Two electrons in an elliptic quantum dot

Two electrons in a trap with frequencies 1 and 2.5 have the relative Hamiltonian H = p² + ¼[x² + 6.25y²] + λ/r on ℝ², in oscillator units, with λ = 6. E₁ ≤ E₂ ≤ … are its singlet levels that are even in x and even in y.

Bounds, including ρ, are rounded outwards (lower ones down, upper ones up). Gaps come from the printed numbers.

At λ = 0, the levels (i + ½) + 2.5(j + ½), with i even and j even, begin with 1.75 at (0, 0), 3.75 at (2, 0), 5.75 at (4, 0), 6.75 at (0, 2), 7.75 at (6, 0), 8.75 at (2, 2) and 9.75 at (8, 0). The tangent 6/r ≥ 9/2.32 − 3r²/2.32³ takes 0.9610 off each squared trap frequency, leaving modes 0.1975 and 2.2998. So E₁ ≥ 5.127 from 3.8793 + 0.5 × 0.1975 + 0.5 × 2.2998 and E₂ ≥ 5.522 from 3.8793 + 2.5 × 0.1975 + 0.5 × 2.2998.

Trial functions are rᵏ cos lθ exp(−0.4r²), with θ the angle from the x axis and |l| ≤ k ≤ D, where the two lowest powers of l = 0 enter only as 1 + λr to keep ⟨H²⟩ finite. H sends rᵏ to (l² − k²)rᵏ⁻² + λrᵏ⁻¹ + (1.6k + 1.6)rᵏ + (0.9225 − 1.3125 cos²θ)rᵏ⁺², and between l = 0, 2 and 4, cos²θ has diagonal 1/2, 1/2, 1/2 and couplings √(1/8) and 1/4.

Levels rise with λ, and if Eₙ₊₁ ≥ ρ, a state with mean η < ρ and variance σ² proves Eₙ ≥ η − σ²/(ρ − η). So start from E₇ ≥ 9.75, and raise λ while the Ritz value of E₆ (D = 28) stays under that.
λ | Ritz values just below η | η − σ²/(ρ − η) | from here on
1.7 | 5.11, 6.77, 8.08, 8.71 | 9.7024 − (1.3×10⁻⁸)/(9.75 − 9.7024) | E₆ ≥ 9.702
3.5 | 4.73, 6.30, 7.79, 9.07 | 9.6677 − (2.0×10⁻⁸)/(9.702 − 9.6677) | E₅ ≥ 9.667
4.7 | 5.35, 6.97, 8.45 | 9.6391 − (1.5×10⁻⁸)/(9.667 − 9.6391) | E₄ ≥ 9.639

At λ = 6, take ρ = 9.639. On the lowest three Ritz vectors, each negative eigenvalue μ of H − ρ against (H − ρ)² gives one of Lehmann's lower bounds ρ + 1/μ, from E₃ down. E₁'s gap is relative to its Coulomb shift 4.19.
D | functions | E₃ | E₂ | E₁ | σ² for E₁ | gap | time
4 | 8 | [7.26, 10.34] | [5.77, 8.40] | ≤ 6.084 | 0.67 | – | 9 ms
6 | 15 | [7.71, 9.66] | [5.94, 7.83] | ≤ 5.967 | 0.17 | – | 10 ms
8 | 24 | [7.77, 9.31] | [5.98, 7.65] | [5.52, 5.95] | 0.030 | 10% | 20 ms
12 | 48 | [8.91, 9.14] | [7.5948, 7.6029] | [5.94397, 5.94411] | 0.00044 | 0.0033% | 20 ms
16 | 80 | [9.1164, 9.1224] | [7.60177, 7.60189] | [5.9440801, 5.9440813] | 4.0×10⁻⁶ | 2.9×10⁻⁵% | 50 ms
24 | 168 | [9.12219370, 9.12219468] | [7.601870961, 7.601870970] | [5.944081104, 5.944081105] | 1.7×10⁻¹⁰ | 2.4×10⁻⁸% | 0.13 s
Neither 3.75 nor 5.522 could have served as Temple's ρ for E₁. E₁'s trial state has weights 0.4920, 0.4201, 0.0771, 0.0098, 0.0010 in l = 0, 2, 4, 6, 8, and under 0.0001 in each other l.